Adsorbed layer on the triangular lattice, with V₁, V₂ and V₄

The infinite triangular lattice consists of the integer points (x, y), with metric R² = x² + xy + y². Each site has an occupation n = 0 or 1, and H = Σ V nᵢnⱼ, counting each pair once, with couplings labelled by symmetry class. The particles model adatoms on the fcc hollow sites of a (111) face, ignoring any lower symmetry of the substrate.

class | R² | example | pairs per site
1 | 1 | (0,0) to (1,0) | 3
2 | 3 | (0,0) to (1,1) | 3
4 | 7 | (0,0) to (2,1) | 6

Bound the least energy per site E₀ at each coverage θ from 0 to 1/2, for (V₁, V₂, V₄) = (6, −1, 1), (8, 1, 1), (10, 6, 9), (12, 2, −1), (−4, 1, 1), (12, 1, −1) and (8, 1, −1).

With spatial averages θ = ⟨n⟩ and P = ⟨nᵢnⱼ⟩, the energy per site is E = 3V₁P₁ + 3V₂P₂ + 6V₄P₄. An inequality that holds in every state of a small cluster can be averaged over all the cluster's symmetry images. That makes it a linear constraint on these moments in any configuration, periodic or not. Below, a, b, c, … are the values on a cluster's sites, in order, and brackets give the classes of their pairs. Coexisting domains of two structures attain the chord between their points (θ, E). Kanamori's method proves a chord to be E₀ by writing E minus the chord as a sum of nonnegative terms.

For (6, −1, 1), E = 18P₁ − 3P₂ + 6P₄. A search of periodic cells suggests these structures, with moments (θ, P₁, P₂, P₄):
I: the empty lattice; (0, 0, 0, 0); E = 0
II: particles only where x − y ≡ 0 mod 3 (3-site √3×√3 cell); (1/3, 0, 1/3, 0); E = −1
III: vacancies only where x − y ≡ 0 mod 3 (3-site √3×√3 cell); (2/3, 1/3, 2/3, 1/3); E = 6

On the pair a (0,0), b (1,1) [in class 2], L₁ = ⟨b(1−a)⟩ = θ − P₂ ≥ 0.
Chord I–II is exact, as E + 3θ = 3L₁ + 18P₁ + 6P₄ ≥ 0.
On the equilateral triangle a (3,0), b (0,1), c (1,3) [all pairs in class 4], the integer N = a+b+c has ⟨N⟩ = 3θ and ⟨N²⟩ = 3θ + 6P₄, so (N−1)(N−2) ≥ 0 gives L₂ = 1 − 3θ + 3P₄ ≥ 0.
On (0,0), (1,0), (0,1) [all pairs in class 1], (a+b+c−1)(a+b+c−2) ≥ 0 gives L₃ = 1 − 3θ + 3P₁ ≥ 0.
Chord II–III is exact, as E − (21θ − 8) = 3L₁ + 2L₂ + 6L₃ ≥ 0.

So at chemical potential μ the ground state has θ = 1/3 for −3 < μ < 21. A linear program at fixed θ also bounds E₀, starting from the range that the one-site moment leaves each term alone (Fréchet's inequalities). At the θ of II these already give E₀ ≥ −1, which it attains. The L add nothing there.

For (8, 1, 1), E = 24P₁ + 3P₂ + 6P₄. The candidates are:
I: θ = 0, E = 0
IV: particles only at (0,0), with periods (2,0), (0,2) (4-site 2×2 cell); (1/4, 0, 0, 0); E = 0
II: θ = 1/3, E = 1
V: particles only where y ≡ 0 mod 2 (2-site cell); (1/2, 1/6, 1/6, 1/6); E = 11/2

Chord I–IV is exact, as E = 24P₁ + 3P₂ + 6P₄ ≥ 0.
On the rhombus a (0,0), b (1,0), c (0,1), d (1,1) [ab, ac, bc, bd, cd in class 1; ad in 2], N = a+b+c+d has ⟨N⟩ = 4θ and ⟨N²⟩ = 4θ + 10P₁ + 2P₂, so (N−1)(N−2) ≥ 0 gives L₄ = 1 − 4θ + 5P₁ + P₂ ≥ 0.
Chord IV–II is exact, as E − (12θ − 3) = 3L₄ + 9P₁ + 6P₄ ≥ 0.
Chord II–V is exact, as E − (27θ − 8) = 2L₂ + 3L₃ + 3L₄ ≥ 0.
So θ = 1/4 for 0 < μ < 12 and θ = 1/3 for 12 < μ < 27. At θ = 1/2 the linear program's bound, with Fréchet's inequalities always kept, drops from 11/2 to 9/2 without L₂, 49/10 without L₃ and 5 without L₄. No other single L matters there.

For (10, 6, 9), E = 30P₁ + 18P₂ + 54P₄. The candidates are:
I: θ = 0, E = 0
IV: θ = 1/4, E = 0
V: θ = 1/2, E = 17

Chord I–IV is exact, as E = 30P₁ + 18P₂ + 54P₄ ≥ 0.
On a (1,0), b (2,0), c (−1,1), d (0,3) [ab in 1; ac in 2; ad, bc, bd, cd in 4], N = a+b+c+d has ⟨N⟩ = 4θ and ⟨N²⟩ = 4θ + 2P₁ + 2P₂ + 8P₄, so (N−1)(N−2) ≥ 0 gives L₅ = 1 − 4θ + P₁ + P₂ + 4P₄ ≥ 0.
On a (2,−1), b (−1,0), c (0,0), d (1,1) [bc in 1; ac, ad, cd in 2; ab, bd in 4], N = a+b+c+d has ⟨N⟩ = 4θ and ⟨N²⟩ = 4θ + 2P₁ + 6P₂ + 4P₄, so (N−1)(N−2) ≥ 0 gives L₆ = 1 − 4θ + P₁ + 3P₂ + 2P₄ ≥ 0.
Chord IV–V is exact, as E − (68θ − 17) = (13/4)L₄ + (53/4)L₅ + (1/2)L₆ ≥ 0.
So θ = 1/4 for 0 < μ < 68. At θ = 1/2 the linear program's bound drops from 17 to 84/5 without L₆. No other single L matters there.

For (12, 2, −1), E = 36P₁ + 6P₂ − 6P₄. The candidates are:
I: θ = 0, E = 0
VI: particles only where 2x − y ≡ 0 mod 7 (7-site √7×√7 cell); (1/7, 0, 0, 1/14); E = −3/7
IV: θ = 1/4, E = 0
VII: particles only at (0,0), (3,0), (1,1), (0,2), (2,2), (2,3), with periods (4,0), (0,4) (16-site 4×4 cell); (3/8, 1/16, 3/16, 3/16); E = 9/4
V: θ = 1/2, E = 6

On (0,0), (2,1), (1,2) [bc in 1; ab, ac in 4], (b+c−a)(b+c−a−1) ≥ 0 gives L₇ = θ + P₁ − 2P₄ ≥ 0.
Chord I–VI is exact, as E + 3θ = 3L₇ + 33P₁ + 6P₂ ≥ 0.
On a (2,−1), b (0,0), c (1,0), d (2,0), e (0,1), f (1,1), g (2,1), k (0,2), l (1,2), add these lines, whose means follow the arrows:
  3(a + b) − 2(c + d + e + f + g + k + l) → −8θ
  5(fg + fk + fl + gl + kl) + 2(cd + ce + cf + df + dg + ef + ek) → 39P₁
  5gk + 3ab + 2(cg + ck + de + dl + el) − 3(af + bf) → 12P₂
  −3(ak + al + bg + bl) → −12P₄
  2(cl + dk + eg) − 3(ag + bk) → 0, in a further class 3, with R² = 4
Over 2⁹ states the least sum is −2, so L₈ = 2 − 8θ + 39P₁ + 12P₂ − 12P₄ ≥ 0.
Chord VI–IV is exact, as E − (4θ − 1) = (1/2)L₈ + (33/2)P₁ ≥ 0.
On the sites of L₈, add:
  a + b − c − 2(d + e + g + k + l) − 3f → −12θ
  3(fg + fk + fl) + 2(df + ef + gl + kl) + ac + bc + cd + ce + cf + dg + ek → 24P₁
  2gk + ab + de + dl + el − (af + bf) → 4P₂
  −(ak + al + bg + bl) → −4P₄
  dk + eg − (ag + bk) → 0, in class 3
Over 2⁹ states the least sum is −3, so L₉ = 3 − 12θ + 24P₁ + 4P₂ − 4P₄ ≥ 0.
Chord IV–VII is exact, as E − (18θ − 9/2) = (3/2)L₉ ≥ 0.
On the sites of L₈, add:
  a + b − 2c − 3(d + e + g + k + l) − 5f → −20θ
  3(fg + fk + fl) + 2(df + ef + gl + kl) + ac + bc + cd + ce + cf + dg + ek → 24P₁
  2gk + ab + de + dl + el − (af + bf) → 4P₂
  −(ak + al + bg + bl) → −4P₄
  dk + eg − (ag + bk) → 0, in class 3
Over 2⁹ states the least sum is −6, so L₁₀ = 3 − 10θ + 12P₁ + 2P₂ − 2P₄ ≥ 0.
Chord VII–V is exact, as E − (30θ − 9) = 3L₁₀ ≥ 0.
So θ = 1/7 for −3 < μ < 4, θ = 1/4 for 4 < μ < 18 and θ = 3/8 for 18 < μ < 30. At θ = 1/2 the linear program's bound drops from 6 to 5 without L₁₀. No other single L matters there.

For (−4, 1, 1), E = −12P₁ + 3P₂ + 6P₄. The candidates are:
I: θ = 0, E = 0
VIII: particles only where y ≡ 0, 1 mod 5 (5-site cell); (2/5, 4/15, 2/15, 1/15); E = −12/5
IX: particles only where y ≡ 0, 1, 2 mod 6 (6-site cell); (1/2, 7/18, 5/18, 1/6); E = −17/6

On (0,0), (1,0), (2,0) [ab, bc in 1; ac in 3], (a−b+c)(a−b+c−1) ≥ 0 gives θ − 2P₁ + P₃ ≥ 0. On a (1,−1), b (−2,0), c (0,0), d (0,1) [ac, cd in 1; ad in 2; bc in 3; ab, bd in 4], N = a+b−c+d has ⟨N⟩ = 2θ and ⟨N²⟩ = 4θ − 4P₁ + 2P₂ + 4P₄ − 2P₃, so N(N−1) ≥ 0 gives θ − 2P₁ + P₂ + 2P₄ − P₃ ≥ 0. Adding these two cancels P₃ and leaves L₁₁ = 2θ − 4P₁ + P₂ + 2P₄ ≥ 0.
Chord I–VIII is exact, as E + 6θ = 3L₁₁ ≥ 0.
On (0,0), (1,0), (1,1) [ab, bc in 1; ac in 2], (a−b+c)(a−b+c−1) ≥ 0 gives L₁₂ = θ − 2P₁ + P₂ ≥ 0.
On a (0,−1), b (1,−1), c (0,0), d (1,0), e (2,0), f (0,1), g (1,1), k (2,1), l (−1,2), add:
  2(d + f) + c + g → 6θ
  −(ac + bd + cd + cf + de + df + dg + fg + gk) − 2fl → −11P₁
  cg → P₂
  ae + al + bk + bl + el + kl → 6P₄
Over 2⁹ states the least sum is 0, so L₁₃ = 6θ − 11P₁ + P₂ + 6P₄ ≥ 0.
Chord VIII–IX is exact, as E − (−(13/3)θ − 2/3) = (2/3)L₂ + (7/3)L₁₂ + (2/3)L₁₃ ≥ 0.
So θ = 2/5 for −6 < μ < −13/3. At θ = 1/2 the linear program's bound drops from −17/6 to −53/18 without L₂, −3 without L₁₂ and −3 without L₁₃. No other single L matters there.

For (12, 1, −1), E = 36P₁ + 3P₂ − 6P₄. The candidates are:
I: θ = 0, E = 0
VI: θ = 1/7, E = −3/7
X: particles only where x − y ≡ 0 mod 4 (4-site cell); (1/4, 0, 1/12, 1/12); E = −1/4
II: θ = 1/3, E = 1
VII: θ = 3/8, E = 27/16
XI: particles only where x − y ≡ 0, 1 mod 4 (4-site cell); (1/2, 1/6, 1/3, 1/3); E = 5

Chord I–VI is exact, as E + 3θ = 3L₇ + 33P₁ + 3P₂ ≥ 0.
On a (−1,−1), b (0,0), c (1,0), d (0,1) [bc, bd, cd in 1; ab in 2; ac, ad in 4], N = b+c+d−a has ⟨N⟩ = 2θ and ⟨N²⟩ = 4θ + 6P₁ − 2P₂ − 4P₄, so N(N−1) ≥ 0 gives L₁₄ = θ + 3P₁ − P₂ − 2P₄ ≥ 0.
Chord VI–X is exact, as E − ((5/3)θ − 2/3) = (1/3)L₈ + L₁₄ + 20P₁ ≥ 0.
On a (0,0), b (1,0), c (2,0), d (0,1), e (1,1), f (2,1), g (0,2), k (1,2), add:
  −(f + k) − 4(b + c + d + g) − 6e → −24θ
  5(bd + fk) + 4(be + ce + de + ef + eg + ek) + 3(ab + ad) + 2(bc + cf + dg + gk) → 48P₁
  2(bg + cd + ck + fg) − (bf + dk) → 6P₂
  −3(af + ak) → −6P₄
  2cg − (bk + df) → 0, in class 3
Over 2⁸ states the least sum is −6, so L₁₅ = 1 − 4θ + 8P₁ + P₂ − P₄ ≥ 0.
Chord X–II is exact, as E − (15θ − 4) = L₁₄ + 4L₁₅ + P₁ ≥ 0.
Chord II–VII is exact, as E − ((33/2)θ − 9/2) = (3/2)L₄ + (3/2)L₁₄ + 3L₁₅ ≥ 0.
On a (0,−1), b (−1,0), c (0,0), d (1,0), e (0,1), f (1,1), g (−2,2), add:
  4g − (a + b) − 2(c + d + e) → −4θ
  3(ab + de) + 2(ac + bc + cd + ce) + df + ef → 16P₁
  ad + be − 2(bg + eg) → −2P₂
  −(af + bf) − 2(ag + dg) → −6P₄
  ae + bd − 2cg → 0, in class 3
Over 2⁷ states the least sum is −2, so L₁₆ = 1 − 2θ + 8P₁ − P₂ − 3P₄ ≥ 0.
On a cluster of 8 sites, optimized weights (not listed), checked on all 2⁸ states, give L₁₇ = 6 − 20θ + 24P₁ + 3P₂ − 3P₄ ≥ 0.
Chord VII–XI is exact, as E − ((53/2)θ − 33/4) = (3/4)L₁₆ + (5/4)L₁₇ ≥ 0.
So θ = 1/7 for −3 < μ < 5/3, θ = 1/4 for 5/3 < μ < 15, θ = 1/3 for 15 < μ < 33/2 and θ = 3/8 for 33/2 < μ < 53/2.

For (8, 1, −1), E = 24P₁ + 3P₂ − 6P₄. The candidates are:
I: θ = 0, E = 0
VI: θ = 1/7, E = −3/7
X: θ = 1/4, E = −1/4
VII: θ = 3/8, E = 15/16
XI: θ = 1/2, E = 3

Chord I–VI is exact, as E + 3θ = 3L₇ + 21P₁ + 3P₂ ≥ 0.
Chord VI–X is exact, as E − ((5/3)θ − 2/3) = (1/3)L₈ + L₁₄ + 8P₁ ≥ 0.
On a (1,−1), b (2,−1), c (0,0), d (1,0), e (2,0), f (0,1), g (1,1), k (2,1), l (0,2), m (1,2), add:
  b + c + k + l − 2(a + m) − 4(e + f) − 5(d + g) → −18θ
  5(ad + bd + cd + gk + gl + gm) + 4(ab + ac + dg + km + lm) + 3(de + df + eg + fg) + be + cf + ek + fl → 66P₁
  4(bc + kl) + 2ef + ae + af + em + fm − 2(bg + cg + dk + dl) → 6P₂
  −3(ak + al + bm + cm) − 6(bl + ck) → −24P₄
  ag + bf + ce + dm + el + fk − 3(bk + cl) → 0, in class 3
Over 2¹⁰ states the least sum is −6, so L₁₈ = 1 − 3θ + 11P₁ + P₂ − 4P₄ ≥ 0.
Chord X–VII is exact, as E − ((19/2)θ − 21/8) = (5/8)L₉ + (1/4)L₁₄ + (3/4)L₁₈ ≥ 0.
On a cluster of 10 sites, optimized weights (not listed), checked on all 2¹⁰ states, give L₁₉ = 2 − 5θ + 13P₁ + P₂ − 6P₄ ≥ 0.
Chord VII–XI is exact, as E − ((33/2)θ − 21/4) = (3/2)L₁₀ + (3/8)L₁₄ + (3/8)L₁₉ ≥ 0.
So θ = 1/7 for −3 < μ < 5/3, θ = 1/4 for 5/3 < μ < 19/2 and θ = 3/8 for 19/2 < μ < 33/2. At θ = 1/2 the linear program's bound drops from 3 to 241/82 without L₁₀. No other single L matters there.

The searches whose results were kept took 2 s.